Lehmann's bounds on two ¹Σ⁺ levels of two electrons on charges 5/4 and 1/2 at R = 2 bohr

Two electrons move in the continuum around fixed point charges: X(1) and X(2) are a distance R apart, where R = 2. In atomic units Ĥ = h₁ + h₂ + 1/r₁₂, with h = −∇²/2 − (5/4)/r_X(1) − (1/2)/r_X(2). Energies omit the Coulomb energy among the centres, (5/8)/2 = 0.3125. The point group is C∞v, of whose rotations about the z axis only multiples of 45° are used to sort the states. In the sector ¹Σ⁺ (totally symmetric), the levels are E₀ ≤ E₁ ≤ …, with each multiplet counted once. Enclose the lowest few together.

Energy bounds are rounded outwards (lower ones and ρ down, upper ones up), and certified gaps are rounded up. The height above E₀ and its percentage come from the printed bounds.

The states of h below −0.078 are counted by the eigenvalues above 1 of its Birman–Schwinger kernel. Expanding that in 1300 Sturmians, with a bound on the rest, shows that eigenvalue number 31 is at most 0.909, so there are only 30: 10×σ + 6×π + 3×δ + φ. Gaussian orbitals |i⟩ approximate those, and 5×σ + 3×π + δ more allow for correlation. Bounds on their residuals prove h ≥ Σ eᵢ|i⟩⟨i| − 0.078(1 − P), where P projects on all 43. These are the main ones used below, with their radius about the centre of charge, their mean inverse distance from each kind of centre (which shows where they sit) and their e:

orbital | √⟨r²⟩ | ⟨1/r_X(1)⟩ | ⟨1/r_X(2)⟩ | e
1σ | 1.42 | 1.24 | 0.55 | −1.0386
2σ | 2.80 | 0.48 | 0.66 | −0.4513
3σ | 4.53 | 0.35 | 0.25 | −0.3081
4σ | 7.1 | 0.20 | 0.24 | −0.1857
5σ | 6.2 | 0.21 | 0.21 | −0.1765
6σ | 9.5 | 0.17 | 0.13 | −0.1466
7σ | 13 | 0.11 | 0.13 | −0.1018

Without repulsion a configuration has its bare energy, the sum of its e. A state with an electron outside P is only known to lie above −1.0386 − 0.078 = −1.1166, a ceiling on every bound from these orbitals. Bazley's projection restores part of the repulsion: by Cauchy–Schwarz, 1/r₁₂ is at least the operator that is (Q r₁₂ Q)⁻¹ on a set Q of configurations and 0 elsewhere, so that replacement lowers every level.

Alone in Q, a configuration is lifted by 1/⟨r₁₂⟩, which is less than its true ⟨1/r₁₂⟩, while the others stay at their bare energies. The lowest few are:

sector | configuration | bare | ⟨r₁₂⟩ | bare + 1/⟨r₁₂⟩ | ⟨1/r₁₂⟩
¹Σ⁺ | (1σ)² | −1.0386 − 1.0386 = −2.0772 | 1.731 | −1.50 | 0.783
¹Σ⁺ | 1σ 2σ | −1.0386 − 0.4513 = −1.4899 | 2.778 | −1.13 | 0.499
¹Σ⁺ | 1σ 3σ | −1.0386 − 0.3081 = −1.3467 | 4.236 | −1.11 | 0.331
¹Σ⁺ | 1σ 4σ | −1.0386 − 0.1857 = −1.2243 | 6.852 | −1.08 | 0.201
¹Σ⁺ | 1σ 5σ | −1.0386 − 0.1765 = −1.2151 | 5.907 | −1.05 | 0.209
¹Σ⁺ | 1σ 6σ | −1.0386 − 0.1466 = −1.1852 | 8.843 | −1.07 | 0.160
¹Σ⁺ | 1σ 7σ | −1.0386 − 0.1018 = −1.1404 | 12.61 | −1.06 | 0.111

That projection supplies a ρ ≤ Eₙ. Take the lowest n Ritz functions ψ of K correlated Gaussians, with upper bounds λ and residuals r = (Ĥ − λ)ψ. If their matrix of (Ĥ − x)(Ĥ − ρ) has k negative eigenvalues, then at least k levels lie between x and ρ, so Eₙ₋ₖ > x. That is Lehmann's bound. Even with half its kinetic energy, h is certified to stay above −1.85. So with T the electrons' kinetic energy and any s > 0, Ĥ + c ≥ (T + s)/2 for c = 3.7 + s/2. Dividing the product by Ĥ + c gives a weighted bound, in which (ρ + c)μ takes the place of ‖r‖² when x is near λ, for a certified μ ≥ 2⟨r|(T + s)⁻¹|r⟩. For comparison, "one by one" estimates the gap from applying that to single functions from the top down, each taking as its ρ the better of the result for the level above and Bazley's bound on it.

¹Σ⁺ has 15·16/2 (σ⊗σ) + 9·10/2 (π⊗π) + 4·5/2 (δ⊗δ) + 1·2/2 (φ⊗φ) = 176 configurations. With Q made from the lowest orbitals:

orbitals | size of Q | E₀ ≥ | E₁ ≥ | E₂ ≥
1 | 1 | −1.4995 | −1.4899 | −1.3467
2 | 3 | −1.4963 | −1.3467 | −1.2243
4 | 4 | −1.4940 | −1.3467 | −1.2243
5 | 7 | −1.4882 | −1.2243 | −1.2151
7 | 16 | −1.4872 | −1.1852 | −1.1404
13 | 22 | −1.4863 | −1.1852 | −1.1404
17 | 52 | −1.4844 | −1.1356 | −1.1242
30 | 83 | −1.4834 | −1.1354 | ceiling
36 | 121 | −1.4752 | −1.1334 | ceiling
43 | 176 | −1.4455 | −1.1280 | ceiling

Take n = 2, ρ = −1.117, s = 1 and c = 4.2. In brackets is each Ritz value's gap to its weighted lower bound, with both rounded outwards:

K | λ₀ | λ₁ | seconds
8 | −1.415 (no bound) | −1.103 (no bound) | 0.1
16 | −1.424 (no bound) | −1.117 (no bound) | 0.3
32 | −1.428 (0.459) | −1.1233 (0.3249) | 0.7
64 | −1.4289 (0.0026) | −1.1244 (0.1326) | 2.0
128 | −1.42905 (0.00027) | −1.1245 (0.0138) | 6.1
256 | −1.429066 (0.000027) | −1.1245 (0.0021) | 21

At K = 256, the certified gaps compare with the estimates from the matrix's diagonal alone:

level | ‖r‖²/(ρ − λ) | unweighted gap | μ(ρ + c)/(ρ − λ) | weighted gap | one by one
E₀ | 0.0147/0.312066 ≈ 0.047 | 1.8 | 2.63×10⁻⁶·3.083/0.312066 ≈ 2.6×10⁻⁵ | 0.000027 | 2.7×10⁻⁵
E₁ | 0.0156/0.0075 ≈ 2.1 | 0.36 | 4.93×10⁻⁶·3.083/0.0075 ≈ 0.0020 | 0.0021 | 0.0020

Unweighted, λ − ‖r‖²/(ρ − λ) is lower for the top function (about −3.22) than for the first (−1.48), and counting down from ρ gives the lowest bound to E₀.

level | leading configurations (uncertified) | best enclosure | height above E₀
E₀ | (1σ)² 84%, 1σ 3σ 7% | [−1.429093, −1.429066] | —
E₁ | 1σ 4σ 52%, 1σ 2σ 38% | [−1.1266, −1.1245] | [0.302466, 0.304593] (±0.35%)